A band-filling lower bound for the infinite-U Hubbard model on the rectangular lattice at n = 1/2

Spin-½ electrons move on an infinite two-dimensional lattice, and the operators c are projected so that no site is doubly occupied. The bond vectors, in the lattice basis, are of two types:
  α (chains): (1,0), with t = 1
  β (between chains): (0,1), with t = 0.8
Each site has four bonds.

  H = −Σ_bonds t T_ij,

with T_ij = Σ_σ (c†_iσ c_jσ + h.c.) and n_i = n_i↑ + n_i↓. There are n = 1/2 electrons per site, and e is the ground-state energy per site. How well does Pauli's principle for the projected operators bound e?

Bounds are rounded outwards (lower ones down, upper ones up), and a tiny safety margin can shift even round values. Gaps and percentages come from the printed numbers.

All sites are equivalent, so a ground state averaged over lattice symmetries and spin rotations has ⟨n_iσ⟩ = 1/4. The projected operators obey {c_iσ, c†_jσ} = δ_ij (1 − n_i,−σ), so a level ε of the hopping matrix holds at most 3/4 of an electron of each spin. For any μ,
  e ≥ 0.5μ + 2 avg f(ε), with f = min(0, τ) and τ = (3/4)(ε − μ),
where avg is the mean over the levels.

The band is ε = −2 cos k₁ − 1.6 cos k₂. Let w sum the products of t over the walks of j steps from the origin to each site. By j:
    1: 1 on (−1,0), (1,0); 0.8 on (0,−1), (0,1). Σw² = 3.28.
    2: 3.28 on (0,0); 1.6 on (−1,−1), (−1,1), (1,−1), (1,1); 1 on (−2,0), (2,0); 0.64 on (0,−2), (0,2). Σw² = 23.8176.
    3: 6.84 on (−1,0), (1,0); 6.336 on (0,−1), (0,1); 2.4 on (−2,−1), (−2,1), (2,−1), (2,1); 1.92 on (−1,−2), (−1,2), (1,−2), (1,2); 1 on (−3,0), (3,0); 0.512 on (0,−3), (0,3). Σw² = 214.17088.
    4: 23.8176 on (0,0); 15.744 on 4 sites; 11.68 on (−2,0), (2,0); 9.3184 on (0,−2), (0,2); 3.84 on 4 sites; 3.2 on 4 sites; 2.048 on 4 sites; 1 on (−4,0), (4,0); 0.4096 on (0,−4), (0,4). Σw² ≈ 2124.3.
    5: 60.688 on (−1,0), (1,0); 57.9968 on (0,−1), (0,1); 31.36 on 4 sites; 27.392 on 4 sites; 17.8 on (−3,0), (3,0); 11.8784 on (0,−3), (0,3); 6.4 on 4 sites; 5.12 on 4 sites; 4 on 4 sites; 2.048 on 4 sites; 1 on (−5,0), (5,0); 0.32768 on (0,−5), (0,5). Σw² ≈ 22296.
The moment M_j = avg ε^j is (−1)^j w at the start, and M_2j = Σw². So M_2 = 3.28, M_4 = 23.8176, M_6 = 214.17088 and M_8 ≈ 2124.3, and odd ones vanish. Numbers marked ≈ are rounded from exact fractions, which the later steps use.

A site's |t| add up to 3.6, so x = ε/3.6 lies in [−1, 1], and any polynomial p(x) ≤ f there gives a bound. It suffices that p ≤ 0 and p ≤ τ, which exact root isolation confirms. The mean of x^j is M_j/3.6^j, shown rounded where it is long.
  μ = −0.6: τ = 0.75ε + 0.45, p = −1.272x² + 0.926x − 0.169, and −0.3 + 2(−0.169 − 1.272 × 41/162) gives e ≥ −1.2819.
  μ = −1.3: τ = 0.75ε + 0.975, p = −0.379x⁴ + 0.92x³ − 0.728x² + 0.205x − 0.019, and −0.65 + 2(−0.019 − 0.728 × 41/162 − 0.379 × 0.14180) gives e ≥ −1.1640.
  μ = −1.1: τ = 0.75ε + 0.825, p = 0.811x⁶ − 1.071x⁵ − 0.843x⁴ + 1.885x³ − 0.901x² + 0.124x − 0.006, and −0.55 + 2(−0.006 − 0.901 × 41/162 − 0.843 × 0.14180 + 0.811 × 0.098389) gives e ≥ −1.0976.
For the last, with each entry rounded from its exact value:
ε | τ | f | p
−3.6 | −1.875 | −1.875 | −1.877
−2.7 | −1.200 | −1.200 | −1.269
−1.8 | −0.525 | −0.525 | −0.535
−0.9 | 0.150 | 0 | −0.125
0 | 0.825 | 0 | −0.006
0.9 | 1.500 | 0 | −0.006
1.8 | 2.175 | 0 | −0.007
2.7 | 2.850 | 0 | −0.001
3.6 | 3.525 | 0 | −0.001

Upper bounds come from trial states. Uncorrelated sites, filled at random, have energy 0. A Fermi sea with one fixed spin direction on each site (a net spin of 0.25 per site) gives e ≤ −0.7433. Separate strips holding 7/8 of the bonds, in matrix-product states of bond dimension 120, give e ≤ −0.7638. A gap is the distance from a lower bound to −0.7638, relative to the energy 0.7638 gained over the uncorrelated sites.

Higher degrees use longer walks:
highest degree allowed | μ | lower bound | gap | seconds
2 | −0.6 | −1.2819 | 68% | 0.1
4 | −1.3 | −1.1640 | 52% | 0.1
6 | −1.1 | −1.0976 | 44% | 0.1
8 | −0.93 | −1.0624 | 39% | 0.2
12 | −0.82 | −1.0419 | 36% | 0.2
16 | −0.79 | −1.0343 | 35% | 0.2
24 | −0.8 | −1.0265 | 34% | 0.4

Without the projection, the degree-24 bound on the free band is −1.1935, a gap of 56%. The table's last row closes 39% of that.

Anderson's bound instead spreads one cell of H − μN over equivalent terms of an operator h on the sites 01 02 10 11 12 21, numbered from 1, and takes its lowest level over all particle numbers. Sites are named by position, so 10 is the site at (1,0). The best weights, at μ = 0.05, round to
  h = −0.48 T_14 − 0.1 T_25 − 0.42 T_46 − 0.11 T_12 − 0.31 T_34 − 0.38 T_45 − 0.02 n_1 + 0.04 n_2 − 0.01 n_3 − 0.02 n_4 − 0.02 n_5 − 0.02 n_6.
With 0, 1, 2, … electrons the lowest levels are about 0.00, −0.83, −1.067, −1.068, −1.018, −0.84, −0.05. The proved minimum gives e ≥ −1.0680 + 0.05 × 0.5 = −1.0430.
Below, n varies, and new upper bounds are from mean-field states.
n | no projection | degree 24 | cluster | upper bound
1/8 | −0.4095 | −0.4068 | −0.4501 | −0.3678
1/4 | −0.7395 | −0.7181 | −0.8011 | −0.5930
1/2 | −1.1935 | −1.0265 | −1.0430 | −0.7638
3/4 | −1.4262 | −0.9073 | −0.7724 | −0.5930
7/8 | −1.4801 | −0.6267 | −0.4501 | −0.3678
The cluster beats the degree-24 bound at n = 3/4 and 7/8.

Result: −1.0265 ≤ e ≤ −0.7638, a gap of 34%. The lower bound comes from band filling at degree 24, by a separate certificate that is not shown. The best mean-field energy found, −0.7433, is too high by 0.0205 to 0.2832.